Order of two Bloch levels at M in a tetragonal lattice with space group P4₂cm

A particle in the infinite continuum has H = −∇² + V, with

V = 0.8 C₁ + 1.5 C₂ − 0.6 C₃
C₁ = cos x + cos y
C₂ = sin x sin y sin z
C₃ = cos x sin 2z + cos y sin 2z

The coordinates are the phases bᵢ·r of the cell's reciprocal basis, so ∇² = ∂x² + ∂y² + 0.75∂z², with energies in units of ħ²b₁²/2m. Reciprocal vectors G = (h, j, l) have integer entries, and |G|² = h² + j² + 0.75l².

At Bloch vector k = (1/2, 1/2, 0), sector A is even under (x, y, z) → (−x, y, z + π), and odd under (x, −y, z + π). Sector B is even under (−y, −x, z), and odd under (−x, y, z + π). Bound their lowest levels, E_A and E_B, and Δ = E_B − E_A.

Bounds are rounded outwards (lower ones down, upper ones up), and each term in a sum's upper bound is rounded up. Percentages, and bounds on Δ for this V, come from the printed numbers.

Term by term V ≥ −(0.8×2 + 1.5×1 + 0.6×2) = −4.3, and subdividing the cell proves V ≥ v = −2.81.

Sector A has symmetrized waves of kinetic energy 0.5, 1.25, 1.25, …, of which nine are needed.

function | kinetic energy t | mean square
f₁ = cos(x/2) sin(y/2) | 0.5 | 1/4
f₂ = sin(x/2) cos(y/2) sin z | 1.25 | 1/8
f₃ = cos(3x/2) sin(y/2) | 2.5 | 1/4
f₄ = cos(x/2) sin(3y/2) | 2.5 | 1/4
f₅ = sin(3x/2) cos(y/2) sin z | 3.25 | 1/8
f₆ = sin(x/2) cos(3y/2) sin z | 3.25 | 1/8
f₇ = sin(3x/2) cos(3y/2) sin z | 5.25 | 1/8
f₈ = cos(3x/2) sin(y/2) sin 2z | 5.5 | 1/8
f₉ = cos(x/2) sin(3y/2) sin 2z | 5.5 | 1/8

C₁f₁ = (1/2) f₃ + (1/2) f₄
C₂f₁ = (1/4) f₂ + (1/4) f₅ − (1/4) f₆ − (1/4) f₇
C₃f₁ = (1/2) f₈ + (1/2) f₉
Vf₁ = 0.375 f₂ + 0.4 f₃ + 0.4 f₄ + 0.375 f₅ − 0.375 f₆ − 0.375 f₇ − 0.3 f₈ − 0.3 f₉

So f₁ has energy θ = 0.5, and squared couplings (after normalization) w₂ = 0.375²/2 = 0.0703125, w₃ = 0.4² = 0.16, w₄ = 0.4² = 0.16, w₅ = 0.375²/2 = 0.0703125, w₆ = 0.375²/2 = 0.0703125, w₇ = 0.375²/2 = 0.0703125, w₈ = 0.3²/2 = 0.045 and w₉ = 0.3²/2 = 0.045. W = V − v is nonnegative with mean 2.81 in f₁, so Cauchy–Schwarz gives W ≥ |Wf₁⟩⟨Wf₁|/⟨f₁, Wf₁⟩ (Aronszajn). This rank-one term lifts the lowest level of −∇² + v from −2.31 to at least E, for any E between that and the next level, −1.56, at which Σ w/(t + v − E) ≤ 2.81²/(E + 2.31) − 2.81. At E = −1.57 the left side is 0.0703125/0.01 + 0.32/1.26 + 0.140625/2.01 + 0.0703125/4.01 + 0.09/4.26 ≤ 7.032 + 0.254 + 0.070 + 0.018 + 0.022 = 7.396 and the right is at least 7.86, so E_A ≥ −1.57. V averages 0 in f₂, so f₁ + u f₂ has energy (0.5 + 0.375 u + 0.625 u²)/(1 + 0.5 u²), and u = −0.45 gives E_A ≤ 0.42.

Sector B starts at t = 0.5, 1.25, 1.25, …, of which seven are needed.

function | t | mean square
g₁ = sin(x/2) sin(y/2) | 0.5 | 1/4
g₂ = cos(x/2) cos(y/2) sin z | 1.25 | 1/8
g₃ = sin(3x/2) sin(y/2) + sin(x/2) sin(3y/2) | 2.5 | 1/2
g₄ = cos(3x/2) cos(y/2) sin z + cos(x/2) cos(3y/2) sin z | 3.25 | 1/4
g₅ = sin(x/2) sin(y/2) sin 2z | 3.5 | 1/8
g₆ = cos(3x/2) cos(3y/2) sin z | 5.25 | 1/8
g₇ = sin(3x/2) sin(y/2) sin 2z + sin(x/2) sin(3y/2) sin 2z | 5.5 | 1/4

C₁g₁ = −g₁ + (1/2) g₃
C₂g₁ = (1/4) g₂ − (1/4) g₄ + (1/4) g₆
C₃g₁ = −g₅ + (1/2) g₇
Vg₁ = −0.8 g₁ + 0.375 g₂ + 0.4 g₃ − 0.375 g₄ + 0.6 g₅ + 0.375 g₆ − 0.3 g₇

Here θ = 0.5 − 0.8 = −0.3, and w₂ = 0.375²/2 = 0.0703125, w₃ = 0.4²×2 = 0.32, w₄ = 0.375² = 0.140625, w₅ = 0.6²/2 = 0.18, w₆ = 0.375²/2 = 0.0703125 and w₇ = 0.3² = 0.09. Now W has mean 2.01, and E = −1.59 lies between −2.31 and −1.56. The sum is 0.0703125/0.03 + 0.32/1.28 + 0.140625/2.03 + 0.18/2.28 + 0.0703125/4.03 + 0.09/4.28 ≤ 2.344 + 0.250 + 0.070 + 0.079 + 0.018 + 0.022 = 2.783, against 2.01²/0.72 − 2.01 ≥ 3.601, so E_B ≥ −1.59. V averages −0.4 in g₃, so g₁ + u g₃ has energy (−0.3 + 1.6 u + 4.2 u²)/(1 + 2 u²), and u = −0.16 gives E_B ≤ −0.42.

So far −2.01 ≤ Δ ≤ 1.15, which leaves the order open. Now let P project on a sector's n functions of least kinetic energy, listed above or not. Ritz's upper bound ignores the rest. Schur's lower bound keeps the couplings to them, but lowers V to −2.81 among them. Aronszajn's lowers W = V + 2.81 ≥ 0 to WP(PWP)⁻¹PW, and also bounds the second level, which Temple's inequality needs.

sector | n | Ritz (upper) | Schur | Aronszajn | Temple | (upper − best lower)/splitting | time
A | 1 | 0.50 | −1.61 | −1.57 | no bound | 279% | 4 ms
A | 3 | 0.42 | −0.66 | −0.55 | no bound | 131% | 4 ms
A | 9 | 0.190 | 0.088 | 0.099 | −0.308 | 12% | 5 ms
A | 20 | 0.152 | 0.138 | 0.139 | 0.062 | 1.8% | 6 ms
A | 44 | 0.14332 | 0.14274 | 0.14275 | 0.13578 | 0.077% | 11 ms
A | 107 | 0.1428563 | 0.1428504 | 0.1428505 | 0.1427141 | 0.00078% | 30 ms
B | 1 | −0.30 | −1.64 | −1.59 | no bound | 174% | 5 ms
B | 3 | −0.33 | −1.02 | −0.89 | −3.69 | 75% | 4 ms
B | 8 | −0.540 | −0.641 | −0.627 | −0.716 | 12% | 5 ms
B | 18 | −0.5944 | −0.6007 | −0.6002 | −0.6164 | 0.78% | 6 ms
B | 41 | −0.59870 | −0.59906 | −0.59905 | −0.60103 | 0.047% | 9 ms
B | 96 | −0.59900417 | −0.59900484 | −0.59900483 | −0.59901311 | 8.9×10⁻⁵% | 22 ms

Hence −0.74186113 ≤ Δ ≤ −0.74185467, and B is lower. Among all the levels at this k (uncertified), E_A is shared by bands 3 and 4 and E_B is band 1.

First-order perturbation theory gives Δ = −0.8. Second order gives 0.5 − 0.0703125/0.75 − 0.32/2 − 0.140625/2.75 − 0.0703125/4.75 − 0.09/5 ≈ 0.162 for A, which is provably too high, by about 2.6% of |Δ|. For B it gives −0.3 − 0.0703125/0.75 − 0.32/2 − 0.140625/2.75 − 0.18/3 − 0.0703125/4.75 − 0.09/5 ≈ −0.698, which is provably too low, by about 13% of |Δ|.

With λV in place of V, the two unrounded second-order sums predict Δ ≈ −0.8 λ − 0.06 λ².

λ | predicted | certified Δ
−1 | 0.740 | [−0.320, −0.319]
0.25 | −0.204 | [−0.201, −0.200]
0.5 | −0.415 | [−0.397, −0.396]
1 | −0.860 | [−0.742, −0.741]
2 | −1.84 | [−1.20, −1.19]
4 | −4.16 | [−1.70, −1.69]